Ground-state bootstrap of two planar rotors with antiferromagnetic coupling

The angles φⱼ have period 2π, and nⱼ = −i ∂/∂φⱼ has no cut-off. H = 2n₁² + n₂² + V, with
  V = cos φ₁ + 0.5 cos(φ₁ − φ₂).
Bound the ground energy E₀ on both sides.

Bounds are rounded outwards (lower ones down, upper ones up). Gaps and growth factors come from the printed numbers.

The ground state is invariant under (φ₁, φ₂) → (−φ₁, −φ₂). For an angle θ, write i[H, θ] = 2κm with [θ, m] = i, and V′ = i[m, V]. The stationarity of m sin tθ is the recursion 2κt⟨m cos tθ m⟩ = ⟨V′ sin tθ⟩ − ½κt³⟨cos tθ⟩. For instance, at t = 1:
  θ = φ₁: κ = 2, m = n₁, V′ = −sin φ₁ − 0.5 sin(φ₁ − φ₂)
    ⟨m cos θ m⟩ = (−2 − 4⟨cos φ₁⟩ − ⟨cos φ₂⟩ + 2⟨cos 2φ₁⟩ + ⟨cos(2φ₁ − φ₂)⟩)/16
  θ = φ₁ − φ₂: κ = 3, m = (2n₁ − n₂)/3, V′ = (−4 sin φ₁ − 3 sin(φ₁ − φ₂))/6
    ⟨m cos θ m⟩ = (−3 − 4⟨cos φ₂⟩ − 18⟨cos(φ₁ − φ₂)⟩ + 4⟨cos(2φ₁ − φ₂)⟩ + 3⟨cos(2φ₁ − 2φ₂)⟩)/72

For a real periodic F, H is the local energy ε = (H exp F)/exp F plus a positive form in the operators ∂ⱼ − ∂ⱼF. Take
  F = −0.33 cos φ₁ − 0.13 cos(φ₁ − φ₂)
  ∂₁F = 0.33 sin φ₁ + 0.13 sin(φ₁ − φ₂)
  ∂₂F = −0.13 sin(φ₁ − φ₂)
  ε = −0.13425 + 0.34 cos φ₁ − 0.0858 cos φ₂ + 0.1089 cos 2φ₁ + 0.11 cos(φ₁ − φ₂) + 0.0858 cos(2φ₁ − φ₂) + 0.02535 cos(2φ₁ − 2φ₂)
A sum of squares proves ε ≥ −0.56, so E₀ ≥ −0.56. With more harmonics,
  F = −0.43 cos φ₁ + 0.12 cos φ₂ − 0.02 cos 2φ₁ − 0.15 cos(φ₁ − φ₂) − 0.01 cos(2φ₁ − φ₂)
  ε = −0.2279 + 0.1161 cos φ₁ − 0.0106 cos φ₂ + 0.0261 cos 2φ₁ − 0.012 cos(φ₁ + φ₂) + 0.0328 cos(φ₁ − φ₂) + 0.0072 cos 2φ₂ + 0.0344 cos 3φ₁ + 0.039 cos(2φ₁ − φ₂) − 0.018 cos(φ₁ − 2φ₂) + 0.0016 cos 4φ₁ + 0.0292 cos(3φ₁ − φ₂) + 0.03255 cos(2φ₁ − 2φ₂) + 0.0016 cos(4φ₁ − φ₂) + 0.0075 cos(3φ₁ − 2φ₂) + 0.00045 cos(4φ₁ − 2φ₂)
Now ε ≥ −0.41, so E₀ ≥ −0.41.

At level L, an operator O combines products of up to L of V's exponentials, and of up to L − 1 with one nⱼ. Every state has ⟨O†O⟩ ≥ 0, and the ground state is stationary and has ⟨O†[H, O]⟩ ≥ 0 too. The least and greatest ⟨H⟩ that they allow bound E₀, by exactly checked semidefinite duals. The gap is from the lower bound to the best trial energy, relative to the energy gained from V, −E₀ ≈ 0.279.

L | operators | lower, from ⟨O†O⟩ alone | lower | upper | gap | seconds
1 | 7 | −0.463 | −0.356 | none | 0.28 | 0.07
2 | 23 | −0.291 | −0.28000 | 2.242 | 0.0029 | 0.2
3 | 51 | −0.27977 | −0.27920332 | 0.101 | 2.2×10⁻⁶ | 1

Trial states give E₀ ≤ −0.250 (a product state) and E₀ ≤ −0.27920270 (all |nⱼ| ≤ 15). The bootstrap's upper bound can't pass about 0.0081, the ground energy with n shifted by (0.5, 0.5), whose commutators are the same. With constraints left out at level 2:

restriction | lower | distance from the best trial energy grows by
only multiples of one term's angle | −0.2853 | ×7.6
⟨O†[H, O]⟩ ≥ 0 only at level 1, stationarity kept | −0.2874 | ×10
no product of two exponentials | −0.297 | ×22
no new operator uses φ₁ | −0.323 | ×55
no new operator uses φ₁ − φ₂ | −0.309 | ×37

The constraints bound other means too. The last two columns are uncertified.

mean of | certified at level 2, with ⟨H⟩ ≤ the trial energy | an optimum of ⟨O†O⟩ ≥ 0 at level 1 | product state
cos(φ₁ − φ₂) | [−0.225, −0.196] | −0.38 | −0.096
cos φ₁ | [−0.450, −0.426] | −0.54 | −0.45
n₁² | [0.109, 0.122] | 0.11 | 0.11
n₁n₂ | [−0.0174, −0.0139] | −0.013 | 0 within 10⁻⁴
n₂² | [0.027, 0.040] | 0.056 | 0.024

Second-order perturbation theory gives −0.2917, which is provably too low.